CH₃ torsion in 2-methylstyrene: the A–E splitting

The CH₃ group of 2-methylstyrene (SMILES C=Cc1ccccc1C), with the dihedral C(also bonded to C and C)–C–C–C near 155°, turns about its C–C bond. In cm⁻¹, on 2π-periodic functions,

H = −5.36 d²/dφ² + V, V = 515(1 − cos 3φ)/2 + 17(1 − cos 6φ)/2.

V was fitted to MP2/def2-TZVP energies along a relaxed scan, and F = 5.36 comes from the reduced moment of inertia; the rounded numbers define H.

H mixes the waves exp(imφ) only within a class of m modulo 3. Let E_A and E_E be the lowest levels for m ≡ 0 and m ≡ 1, and bound δ = E_E − E_A. All claims are about this model, not about experiment.

Bounds, including derived ones, are rounded outwards (lower ones down, upper ones up). Widths, ratios and the difference of two Ritz values come from the printed numbers.

With c = cos 3φ, V = 274.5 − 257.5c − 17c² ≥ 0. The positive function exp(bc) has local energy Hψ/ψ = V + 48.24(bc − b²(1 − c²)). At b = 1.6 that is 151.0056 − 180.316c + 106.4944c², least at c = 0.847, so by Barta's inequality both levels are at least 74.67.

In plane waves the diagonal is 5.36m² + 266, and m is coupled to m ± 3 by −128.75 and to m ± 6 by −4.25. For E_E keep the 5 waves m = −5, −2, 1, 4, 7, whose diagonal entries are 400, 287.44, 271.36, 351.76, 528.64. The lowest eigenvector of this block is about (0.244, 0.580, 0.666, 0.384, 0.117), and gives E_E ≤ 82.66.

Since V ≥ 0 and E_E ≤ 82.7, on the omitted waves H − E_E is at least the diagonal matrix 5.36m² − 82.7, which is 260.34 at m = −8, 453.3 at m = 10, 565.86 at m = −11 and 823.14 at m = 13, and larger beyond. Eliminating them (a Schur complement) therefore takes at most Σₘ H_am H_mb/(5.36m² − 82.7) from the block, as a matrix in a and b. The corners lose 128.75²/260.34 + 4.25²/565.86 = 63.705 at m = −5 and 128.75²/453.3 + 4.25²/823.14 = 36.591 at m = 7; the off-diagonal entries beside them lose 2.10 and 1.21, and the diagonal loses 0.0694 at m = −2 and 0.0398 at m = 4. With 76.52 subtracted from its diagonal, the lowered block has the positive pivots 259.8, 144.9, 76.57, 45.48, 0.66. So E_E ≥ 76.52.

Keeping more waves of least |m| in each class gives:

waves | E_A | E_E | δ | width/final δ | time
1 | ≤ 266.0 | ≤ 271.4 | no bound | – | 2 ms
3 | [−10, 105] | [−384, 108] | [−489, 118] | 260000 | 7 ms
5 | [78.02, 81.84] | [76.52, 82.66] | [−5.4, 4.7] | 4400 | 20 ms
7 | [79.67, 79.80] | [79.64, 79.86] | [−0.16, 0.19] | 150 | 30 ms
9 | [79.7056, 79.7077] | [79.7074, 79.7118] | [−0.0003, 0.0062] | 2.8 | 50 ms
11 | [79.706042, 79.706062] | [79.708332, 79.708383] | [0.002270, 0.002341] | 0.031 | 70 ms
13 | [79.70604505, 79.70604518] | [79.70833970, 79.70834006] | [0.00229452, 0.00229501] | 0.00021 | 90 ms
15 | [79.706045064, 79.706045066] | [79.708339741, 79.708339744] | [0.002294675, 0.002294680] | 2.2×10⁻⁶ | 100 ms

With 1 wave the omitted floor, 48.24 at |m| = 3, is not above the rounded upper bound 266, so E_A has no Schur bound. Barta's bound misses E_A by 5.0, or 2200 times δ, and the Schur bound overtakes it with 5 waves. The two levels' brackets separate with 11 waves. The difference of two Ritz values is no bound: with 7 waves it is 0.060. For 2-methylstyrene the splitting is 68.792 to 68.793 MHz, 0.000428 of the free rotor's value 5.36 cm⁻¹.

Changing one thing at a time:

change | waves | E_A | δ | lower end/0.002294675
CD₃ (F = 2.71) | 19 | [57.539, 57.540] | [8.775×10⁻⁶, 8.776×10⁻⁶] | 0.00382
CT₃ (F = 1.83) | 21 | [47.591, 47.592] | [1.371×10⁻⁷, 1.372×10⁻⁷] | 5.97×10⁻⁵
cos 6φ term dropped | 13 | [75.661, 75.662] | [0.00267407, 0.00267416] | 1.17
coefficient 515 lowered to 440 | 13 | [73.965, 73.966] | [0.005427, 0.005428] | 2.37
coefficient 515 raised to 590 | 15 | [85.059, 85.060] | [0.001022, 0.001023] | 0.445

Without the term in cos 6φ H is Mathieu's operator with q = 515/48.24 ≈ 10.6758. The deep-well formula 289.44·√(2/π)·q^(3/4)·exp(−4√q) gives 0.002876, which is 1.08 times the certified 0.00267407.

Gaps and ratios use the printed bounds unless stated. Intermediate decimals and uncertified values are each rounded from full precision. The final splitting is the row with 15 waves.